Cutting planes from counting electrons and coupling spins: 6 electrons in 6 orbitals of the triplet [BH]N[CH2]

The triplet CH₄BN (SMILES [BH]N[CH2]). Bond lengths in Å: B–N 1.40; N–C 1.36; C–H6 1.07. We keep 6 electrons in 6 localized ROHF/6-31G* orbitals of the triplet, and freeze the other 16. Filled in the mean field: 1 = σ(C–H6), 2 = π(B–N–C). Half filled: 3 = sp(B), 4 = p(C). Empty: 5 = π*(B–N), 6 = σ*(C–H6).

H = Σ h_pq E_pq + ½ Σ (pq|rs)(E_pq E_rs − δ_qr E_ps), where E_pq = a_p†a_q + b_p†b_q, and a and b annihilate up and down electrons. Our bounds are for this finite model, defined by these rounded integrals, with h_pq = h_qp, (pq|rs) = (qp|rs) = (rs|pq) and all others zero. Repulsion integrals under 2 were replaced by their mean field. All energies are in millihartree.
h11 = −2584, h22 = −2210, h33 = −1459, h44 = −2012, h55 = −1495, h66 = −1643, h13 = −17, h16 = −189, h24 = −104, h25 = 141, h36 = −15, h45 = −116
(11|11) = 708, (11|22) = 289, (11|33) = 174, (11|44) = 448, (11|55) = 216, (11|66) = 650, (22|22) = 539, (22|33) = 285, (22|44) = 352, (22|55) = 380, (22|66) = 290, (33|33) = 517, (33|44) = 208, (33|55) = 400, (33|66) = 173, (44|44) = 480, (44|55) = 259, (44|66) = 438, (55|55) = 442, (55|66) = 215, (66|66) = 650
(12|12) = 4, (14|14) = 39, (15|15) = 2, (16|16) = 156, (23|23) = 4, (24|24) = 56, (25|25) = 74, (26|26) = 3, (34|34) = 4, (35|35) = 37, (45|45) = 34, (46|46) = 24
(11|13) = 8, (11|16) = 8, (11|24) = 74, (11|25) = −11, (11|36) = 8, (11|45) = 59, (22|13) = 2, (22|16) = 46, (22|24) = −52, (22|25) = −109, (22|45) = 34, (33|16) = 10, (33|24) = −48, (33|25) = 34, (33|36) = −5, (33|45) = −53, (44|13) = 5, (44|16) = 94, (44|24) = 68, (44|25) = −25, (44|36) = 4, (44|45) = 60, (55|16) = 19, (55|24) = −58, (55|36) = −2, (55|45) = −38, (66|13) = 7, (66|16) = −10, (66|24) = 72, (66|25) = −15, (66|36) = 7, (66|45) = 58
(12|14) = 12, (12|15) = 3, (12|26) = 3, (12|46) = 8, (12|56) = 2, (13|16) = 3, (13|24) = 2, (14|15) = 9, (14|26) = 8, (14|34) = 3, (14|35) = 2, (14|46) = 26, (14|56) = 6, (15|26) = 2, (15|46) = 6, (16|24) = 25, (16|25) = −7, (16|45) = 20, (23|34) = −3, (23|35) = 10, (24|25) = 18, (24|36) = 2, (24|45) = 21, (25|45) = −33, (26|46) = 8, (34|35) = −11, (34|46) = 2, (36|45) = 2, (46|56) = 5

How far can a lower bound on the energy E of the lowest triplet be raised by linear inequalities that can be derived by hand, with no new matrix conditions? The variational 2-RDM (two-electron reduced density matrix) lower bound, or bootstrap, is a semidefinite program. Its unknowns are the one- and two-body moments (expectation values), and it minimizes ⟨H⟩ under conditions that the true state meets. The moments that it finds, the minimizer, need not be those of any state. They can be taken real, and averaged over spin rotations and the changes of orbitals' signs that leave H unchanged. For an open shell, averaging over rotations makes the program smaller but the bound weaker. We start with the sum rules ⟨N⟩ = 6, ⟨E_pq N⟩ = 6⟨E_pq⟩ and ⟨S²⟩ = 2, and with ⟨O†O⟩ ≥ 0 for every O that removes two electrons (the P condition), adds two (Q) or moves one (G). At each step we try several further conditions, and keep the cheapest that gains at least nine tenths as much as the best.

For orbital 1, say, n1 = E11, m1 = 2 − n1, q1 = n1 − 1, S1 is its spin, and z1, s1 and d1 project on zero, single and double occupation. A configuration lists the number of electrons in each orbital. The upper bound comes from a trial state, here the lowest triplet eigenvector, at −8068.185. Its main configurations, with their weights rounded down, are 221100 96.5%, 211110 0.98%, 021102 0.69%, 201120 0.64%, 221010 0.52%, 211020 0.18%. Numbers are computed in floating point unless they are called proved. Proved bounds are rounded outwards. Unproved energies and gains can be off by 1 in their last digit, as we round them so that they add up. Working uses the printed numbers, an expectation value given without working uses the unrounded moments, and a 0 may be a small number rounded.

Step 1. P, Q and G give −8074.780, which leaves a gap of 6.595. We show a few of the moments, rounded, in units of 10⁻⁴. We mostly pick ones that differ a lot from the trial state's, or that a test below depends on.
moment | meaning | trial state | minimizer
d6 | σ*(C–H6) doubly occupied | 72 | 98
q3 | excess electrons in sp(B) | 0 | 29
z1 | σ(C–H6) empty | 72 | 100
m2q3 | holes in π(B–N–C) times excess electrons in sp(B) | 0 | −136
q3n5 | excess electrons in sp(B) times electrons in π*(B–N) | 0 | −141
S1·S3 | spin correlation of σ(C–H6) and sp(B) | 3 | 42
E52² | a pair from π(B–N–C) to π*(B–N) | −1587 | −1936
Against the trial state, the minimizer changes the terms of H that move no electrons by +9.14. Among the others, it saves most on moving a pair from π(B–N–C) to π*(B–N) (−2.58), then an electron from σ(C–H6) to σ*(C–H6) (−2.02), then a pair from σ(C–H6) to σ*(C–H6) (−1.59).

To find the numbered tests, we scan thousands of simple inequalities at the minimizer, and pick a few that it breaks, favouring short ones with a large estimated gain.

(1) An odd number of electrons in π*(B–N) leaves a net spin. With Y = 2 q3 + n5 − 1 and T = S5 + 2 S6, Y + 2Tz is odd, so its square is at least 1, and averaging over rotations gives 3Y² + 4T² ≥ 3.
⟨Y²⟩ = ⟨5 − 4 q3 − n5 − 4 s3 + 2 d5 + 4 q3n5⟩ = 50000 − 4(29) − 457 − 4(9962) + 2(171) + 4(−141) = 9357
⟨T²⟩ = ⟨¾ s5 + 3 s6 + 4 S5·S6⟩ = ¾(115) + 3(4) + 4(4) ≈ 114
⟨3Y² + 4T² − 3⟩ = 3(9357) + 4(114) − 30000 = −1473, which is impossible. The trial state gives 308. Mixing in 1473/1781 ≈ 83% of the trial state would repair it, so alone it can close at most that much of the gap.

(2) An orbital that is empty or doubly occupied acts as a spin ½ (Anderson's pseudospin), which adding a pair flips. W = ¼[(n2 − 1)(n3 − 1) − (E23² + E32²)] is a product of the pseudospins of π(B–N–C) and sp(B). It is ¼ or −¾ if neither is singly occupied, and otherwise 0. So W ≤ ¼(1 − s3).
⟨¼(1 − s3) − W⟩ = ⟨¼ − ¼ q3 − ¼ s3 + ¼ m2q3 + ½ E32²⟩ = 2500 − ¼(29) − ¼(9962) + ¼(−136) + ½(4) = −29.75, which is impossible. The trial state gives 0.1.

(3) The spin of sp(B) can couple to σ(C–H6) only while that holds one electron, and S1·S3 is −¾ in a singlet and ¼ in a triplet. So S1·S3 ≤ ¼ s1.
⟨¼ s1 − S1·S3⟩ = ¼(3) − 42 ≈ −41, which is impossible. The trial state gives 4.

A condition's cost is its number of Lagrange multipliers: one for an equation or inequality, and r(r + 1)/2 for each spin block with r rows, which makes 2034 for P, Q and G. Its gain is the rise in the bound when we add it and solve again.
condition | cost | gain
(1) alone | 1 | 0.282
(2) alone | 1 | 0.114
(3) alone | 1 | 0.139
(1), (2) and (3) | 3 | 0.408
(2) for every choice of orbitals | 30 | 0.114
(3) for every choice of orbitals | 30 | 0.537
(1) for every choice of orbitals | 120 | 0.387
We keep (3) for every choice of orbitals, and the gap falls to 6.058.

Step 2.
moment | meaning | trial state | minimizer
n5 | electrons in π*(B–N) | 335 | 464
m2q3 | holes in π(B–N–C) times excess electrons in sp(B) | 0 | −131
m2q4 | holes in π(B–N–C) times excess electrons in p(C) | 5 | 119
E42² | a pair from π(B–N–C) to p(C) | −46 | −111
E52² | a pair from π(B–N–C) to π*(B–N) | −1587 | −1896

(4) An odd number of electrons in σ(C–H6), π(B–N–C) and σ*(C–H6) leaves a net spin. With Y = m1 + m2 − 2 q4 − n6 − 1 and T = S1 − S2 + S6, Y + 2Tz is odd, so 3Y² + 4T² ≥ 3.
⟨Y²⟩ = ⟨5 − m1 − m2 + 4 q4 + 3 n6 + 2 z1 + 2 z2 − 4 s4 + 2 d6 + 2 m1m2 − 4 m1q4 − 2 m1n6 − 4 m2q4 − 2 m2n6 + 4 q4n6⟩ = 50000 − 197 − 382 + 4(−80) + 3(197) + 2(97) + 2(130) − 4(9904) + 2(97) + 2(125) − 4(39) − 2(387) − 4(119) − 2(131) + 4(41) = 9470
⟨T²⟩ = ⟨¾ s1 + ¾ s2 + ¾ s6 − 2 S1·S2 + 2 S1·S6 − 2 S2·S6⟩ = ¾(3) + ¾(123) + ¾(4) − 2(1) + 2(−1) − 2(1) = 91.5
⟨3Y² + 4T² − 3⟩ = 3(9470) + 4(91.5) − 30000 = −1224, which is impossible. The trial state gives 442. So alone it can close at most 1224/1666 ≈ 73% of the gap.

(5) X = m2 + 2 q3 − q4 takes integer values, so X² ≥ X.
⟨X⟩ = ⟨m2 + 2 q3 − q4⟩ = 382 + 2(−1) − (−80) = 460
⟨X²⟩ = ⟨5 + m2 + 2 z2 − 4 s3 − s4 + 4 m2q3 − 2 m2q4 − 4 q3q4⟩ = 50000 + 382 + 2(130) − 4(9970) − 9904 + 4(−131) − 2(119) − 4(−25) = 196
⟨½X(X − 1)⟩ = ½(196) − ½(460) = −132, which is impossible. The trial state gives 85. So alone it can close at most 132/217 ≈ 61% of the gap.

(6) W = ¼[(n2 − 1)(n4 − 1) + (E24² + E42²)] is a product of the pseudospins of π(B–N–C) and p(C). It is ¼ or −¾ if neither is singly occupied, and otherwise 0. So W ≥ −¾(1 − s4).
⟨¾(1 − s4) + W⟩ = ⟨¾ + ¼ q4 − ¾ s4 − ¼ m2q4 + ½ E42²⟩ = 7500 + ¼(−80) − ¾(9904) − ¼(119) + ½(−111) ≈ −33, which is impossible. The trial state gives 28.5. So alone it can close at most 33/61.5 ≈ 54% of the gap.

condition | cost | gain
(4) alone | 1 | 0.417
(5) alone | 1 | 0.173
(6) alone | 1 | 0.132
(1) alone | 1 | 0.451
(4), (5) and (6) | 3 | 0.417
(6) for every choice of orbitals | 30 | 0.150
(5) for every choice of orbitals | 60 | 0.173
(1) for every choice of orbitals | 120 | 0.504
The last addition has raised the gain of (1) from 0.282 to 0.451. We keep (1) for every choice of orbitals, and the gap falls to 5.554.

Step 3.
moment | meaning | trial state | minimizer
d6 | σ*(C–H6) doubly occupied | 72 | 95
n5 | electrons in π*(B–N) | 335 | 455
m2n6 | holes in π(B–N–C) times electrons in σ*(C–H6) | 11 | 127
S3·S5 | spin correlation of sp(B) and π*(B–N) | 28 | 48
E61 | an electron from σ(C–H6) to σ*(C–H6) | 41 | 42

(7) The spin of p(C) can couple to σ*(C–H6) only while that holds one electron. So S4·S6 ≥ −¾ s6.
⟨¾ s6 + S4·S6⟩ = ¾(7) + (−14) = −8.75, which is impossible. The trial state gives 12.2. So alone it can close at most 8.75/20.95 ≈ 42% of the gap.

(8) While sp(B) holds one electron, the other orbitals have spin ½ or 3/2, to make 1 in all. Then S3·S = ½(S² + S3² − (S − S3)²) is 1 or −½. So S3·S ≤ s3.
⟨S3·S⟩ = ⟨¾ s3 + S1·S3 + S2·S3 + S3·S4 + S3·S5 + S3·S6⟩ = ¾(9960) + 2 + 2 + 2467 + 48 + 2 = 9991
⟨s3 − S3·S⟩ = 9960 − 9991 = −31, which is impossible. The trial state gives 16.7. So alone it can close at most 31/47.7 ≈ 65% of the gap.

condition | cost | gain
(7) alone | 1 | 0.015
(8) alone | 1 | 0.097
(4) alone | 1 | 0.029
(7) and (8) | 2 | 0.102
(4), (5) and (6) | 3 | 0.029
(8) for every choice of orbitals | 6 | 0.111
(7) for every choice of orbitals | 30 | 0.015
The last addition has cut the gain of (4) from 0.417 to 0.029. We keep (7) and (8), and the gap falls to 5.452.

One more scan finds no promising inequality that differs much from the earlier tests, so we stop.

Erdahl's T1 condition is ⟨O†O + OO†⟩ ≥ 0 for any sum O of products of three annihilators. The three-body terms cancel. T2 is like T1, but for products of a creator followed by two annihilators. T2′ extends T2 by letting each of its two squares add its own single annihilators, on any of the same orbitals, to O.
These three additions cost 152, and close 17% of the gap. Leaving out each addition in turn would lose 0.333, 0.543 and 0.102. For comparison, P, Q and G would leave 0.814 with all of T1 at a cost of 2695, or 0.099 with all of T2′ at a cost of 30201. On top of all of T2′, our inequalities would add next to nothing.

For the member of the multiplet with Sz = S, which S₊ annihilates, instead of the average over rotations, P, Q and G alone would cost 5772 and leave an energy gap of 1.008.

For the conditions that we kept, the Lagrange multipliers write H as a constant plus terms with nonnegative expectation values (a sum-of-squares certificate, too long to print). Rounding them and the trial state, checking in exact arithmetic and rounding the result outwards proves −8073.638 ≤ E ≤ −8068.185.
Evaluating the certificate in the trial state shows where the remaining gap is, rounded so as to add up: 0.586 in P, 0.517 in Q, 3.650 in G, 0.344 in (3) for every choice of orbitals, 0.247 in (1) for every choice of orbitals and 0.108 in (7) and (8).